Rearrangement and entropy for a lopsided well

(a) A particle on the line has H = −d²/dx² + v (ħ²/2m = 1), with v = 27|x|³/8 for x < 0 and v = 8x³ for x > 0. Enclose its lowest energy E₀.
(b) As in (a), with v = 27x³ in place of 8x³.
(c) As in (a), with v = 64x³ in place of 8x³.

Bounds are rounded outwards (lower ones down, upper ones up), and Γ(4/3) is rounded up. Gaps and percentages come from the rounded numbers as printed.

(a) The set v < s³ has the length 2s/3 + s/2 = 7s/6, as it has for V = 1728|x|³/343. Symmetric decreasing rearrangement of ψ raises neither the kinetic nor the potential energy when v is replaced by V, so V's ground level is below E₀. V's ground state is even, so work on x > 0. For real W(x), integrating ‖ψ′ + Wψ‖² by parts gives −d²/dx² + V = A†A + U, with A = d/dx + W and U = V + W′ − W² (W(0) = 0 leaves no boundary term). As A†A ≥ 0, E₀ ≥ inf U, and a number lies under U if the difference can be written with no negative term. With W = ax, U = 1728x³/343 − a²x² + a, and inf U is largest near a = 1.95. For W = 2x,
  W′ = 2 and W² = 4x²
  U = 1728x³/343 − 4x² + 2
  U − 8/5 = 1728x³/343 − 4x² + 2/5 = (1728/343)x(x − 7/12)² + (92/49)(x − 21/46)² + 1/115 ≥ 0
so E₀ ≥ 8/5 = 1.6.

The logarithmic Sobolev inequality and Gibbs's principle give βE₀ ≥ 1 + ln(√(πβ)/Z), where Z = ∫e^(−βv). Here Z = (7/6)Γ(4/3)/β^(1/3), with Γ(4/3) ≤ 0.893. At β = 5/12, the entropy bound is E₀ ≥ [1 + (5/6)ln(5/12) + ln((6/7)√π/0.893)]/(5/12) > 1.924.

Join exp(−x²/(2α²)) on the left to exp(−x²/(2δ²)) on the right. The joined Gaussian has the energy 1/(2αδ) + (27α⁴/8 + 8δ⁴)/(√π·(α + δ)), and α = 7/10 and δ = 3/5 give E₀ ≤ 25/21 + 11367/(8000√π) < 1.993.

So 1.924 ≤ E₀ ≤ 1.993, a gap of 3.5% of the zero-point energy. Numerically (uncertified) E₀ ≈ 1.9599. On the same scale the lower bounds 1.600 and 1.924 miss it by 18% and 1.8%, and the upper by 1.7%.

(b) The set v < s³ has the length 2s/3 + s/3 = s, as it has for V = 8|x|³. With W = ax, U = 8x³ − a²x² + a, and inf U is largest near a = 2.35. For W = 5x/2,
  W′ = 5/2 and W² = 25x²/4
  U = 8x³ − 25x²/4 + 5/2
  U − 77/40 = 8x³ − 25x²/4 + 23/40 = (x − 1/2)²(8x + 1/2) + (5/4)(x − 3/5)² ≥ 0
so E₀ ≥ 77/40 = 1.925.

Here Z = Γ(4/3)/β^(1/3), with Γ(4/3) ≤ 0.893. At β = 3/8, the entropy bound is E₀ ≥ [1 + (5/6)ln(3/8) + ln(√π/0.893)]/(3/8) > 2.315.

The joined Gaussian has the energy 1/(2αδ) + (27α⁴/8 + 27δ⁴)/(√π·(α + δ)), and α = 4/5 and δ = 2/5 give E₀ ≤ 25/16 + 216/(125√π) < 2.538.

So 2.315 ≤ E₀ ≤ 2.538, a gap of 9.3% of the zero-point energy. Numerically (uncertified) E₀ ≈ 2.3957. On the same scale the lower bounds 1.925 and 2.315 miss it by 20% and 3.4%, and the upper by 5.9%.

(c) The set v < s³ has the length 2s/3 + s/4 = 11s/12, as it has for V = 13824|x|³/1331. With W = ax, U = 13824x³/1331 − a²x² + a, and inf U is largest near a = 2.61. For W = 5x/2,
  W′ = 5/2 and W² = 25x²/4
  U = 13824x³/1331 − 25x²/4 + 5/2
  U − 25/12 = 13824x³/1331 − 25x²/4 + 5/12 = (x − 5/12)²(13824x/1331 + 12/5) + 137x²/26620 + 262x/1331 ≥ 0
so E₀ ≥ 25/12 > 2.08.

Here Z = (11/12)Γ(4/3)/β^(1/3), with Γ(4/3) ≤ 0.893. At β = 1/3, the entropy bound is E₀ ≥ [1 + (5/6)ln(1/3) + ln((12/11)√π/0.893)]/(1/3) > 2.57.

The joined Gaussian has the energy 1/(2αδ) + (27α⁴/8 + 64δ⁴)/(√π·(α + δ)), and α = 4/5 and δ = 2/5 give E₀ ≤ 25/16 + 944/(375√π) < 2.99.

So 2.57 ≤ E₀ ≤ 2.99, a gap of 16% of the zero-point energy. Numerically (uncertified) E₀ ≈ 2.707. On the same scale the lower bounds 2.08 and 2.57 miss it by 23% and 5.1%, and the upper by 10%.